The best order of 7 unequal ions in a linear harmonic trap

7 classical particles move on the x axis: 3 of kind A (charge q = 1, trap energy 0.5x² − 0.1x) and 4 of kind B (charge q = 1, trap energy 0.5x² − 0.5x). A pair at distance r adds qq′/r. Find the order in the ground state, and enclose its energy E₀.

Bounds, including the cost of other orders, are rounded outwards (lower ones down, upper ones up), and the closest rival's energy down and its slack up. Percentages come from the printed bounds.

In a fixed order each pair energy is convex in x′ − x, so it lies above its tangent at trial positions, a constant force qq′/r². The particles then decouple. With G the net force on one from the others and the linear term, minimizing kx²/2 − Gx, where k = q, gives E ≥ E_trial − Σ (kx − G)²/(2k) for that whole order. Take AAABBBB at −2.02, −1.15, −0.39, 0.34, 1.06, 1.8, 2.66. For each later particle, a row gives the distance, the pair energy and the force on that particle.
A₁ | 0.87, 1.14943, 1.3212 | 1.63, 0.6135, 0.3764 | 2.36, 0.42373, 0.1795 | 3.08, 0.32468, 0.1054 | 3.82, 0.26178, 0.0685 | 4.68, 0.21368, 0.0457
A₂ | 0.76, 1.31579, 1.7313 | 1.49, 0.67114, 0.4504 | 2.21, 0.45249, 0.2047 | 2.95, 0.33898, 0.1149 | 3.81, 0.26247, 0.0689
A₃ | 0.73, 1.36986, 1.8765 | 1.45, 0.68966, 0.4756 | 2.19, 0.45662, 0.2085 | 3.05, 0.32787, 0.1075
B₄ | 0.72, 1.38889, 1.929 | 1.46, 0.68493, 0.4691 | 2.32, 0.43103, 0.1858
B₅ | 0.74, 1.35135, 1.8262 | 1.6, 0.625, 0.3906
B₆ | 0.86, 1.16279, 1.3521
particle | G | kx | slack
A₁ | −1.9967 | −2.02 | 0.00027
A₂ | −1.149 | −1.15 | 5.0×10⁻⁷
A₃ | −0.4604 | −0.39 | 0.0025
B₄ | 0.4225 | 0.34 | 0.0034
B₅ | 0.9979 | 1.06 | 0.0019
B₆ | 1.8351 | 1.8 | 0.00062
B₇ | 2.6506 | 2.66 | 4.4×10⁻⁵
The rows' pair energies sum to 2.9868 + 3.04087 + 2.84401 + 2.50485 + 1.97635 + 1.16279, and the trap adds 5.98090. The minimum for AAABBBB is therefore in [20.4878, 20.4966].

trial for AAABBBB | lower | upper | gap/E₀
equal spacing 0.8 from −2.1, matched to the equilibrium | 20.00 | 20.61 | 3.0%
equilibrium rounded to 0.1 | 19.74 | 20.55 | 4.0%
equilibrium rounded to 0.01 | 20.4878 | 20.4966 | 0.043%
equilibrium rounded to 0.001 | 20.4960680 | 20.4960764 | 4.1×10⁻⁵%

The closest rival, AABABBB, taken at −2.01, −1.14, −0.37, 0.32, 1.05, 1.79, 2.65, has the unbalanced forces 0.011, 0.011, 0.008, 0.01, −0.079, 0.047, 0.002, so it can't go below its energy less its slack, 20.781 − 0.005 = 20.776. Certifying all 35 orders at their equilibria, in interval arithmetic, took 0.05 s. The table has the lowest 14 and the highest two.
rank | order | spacings | E, at least
1 | AAABBBB | 0.87, 0.76, 0.74, 0.71, 0.74, 0.86 | 20.4960754
2 | AABABBB | 0.87, 0.77, 0.69, 0.73, 0.75, 0.86 | 20.781
3 | AABBABB | 0.87, 0.77, 0.70, 0.68, 0.76, 0.86 | 21.061
4 | ABAABBB | 0.88, 0.71, 0.70, 0.73, 0.75, 0.86 | 21.076
5 | AABBBAB | 0.87, 0.77, 0.70, 0.69, 0.71, 0.88 | 21.354
6 | ABABABB | 0.89, 0.72, 0.71, 0.68, 0.76, 0.86 | 21.358
7 | BAAABBB | 0.80, 0.73, 0.70, 0.73, 0.75, 0.86 | 21.413
8 | ABBAABB | 0.89, 0.73, 0.67, 0.69, 0.76, 0.87 | 21.63
9 | ABABBAB | 0.89, 0.72, 0.71, 0.69, 0.71, 0.88 | 21.65
10 | AABBBBA | 0.87, 0.77, 0.70, 0.69, 0.72, 0.79 | 21.68
11 | BAABABB | 0.80, 0.73, 0.71, 0.68, 0.76, 0.86 | 21.69
12 | ABBABAB | 0.89, 0.73, 0.67, 0.70, 0.71, 0.88 | 21.92
13 | BABAABB | 0.80, 0.74, 0.67, 0.69, 0.77, 0.87 | 21.97
14 | ABABBBA | 0.89, 0.72, 0.72, 0.69, 0.72, 0.80 | 21.98
34 | BBBABAA | 0.82, 0.70, 0.65, 0.68, 0.69, 0.82 | 23.71
35 | BBBBAAA | 0.83, 0.71, 0.66, 0.64, 0.70, 0.82 | 23.98
The first equilibrium's energy is at most 20.4960755. So 20.4960754 ≤ E₀ ≤ 20.4960755, and the ground state is AAABBBB. Any other order costs at least 0.28 more, about 1.4% of E₀.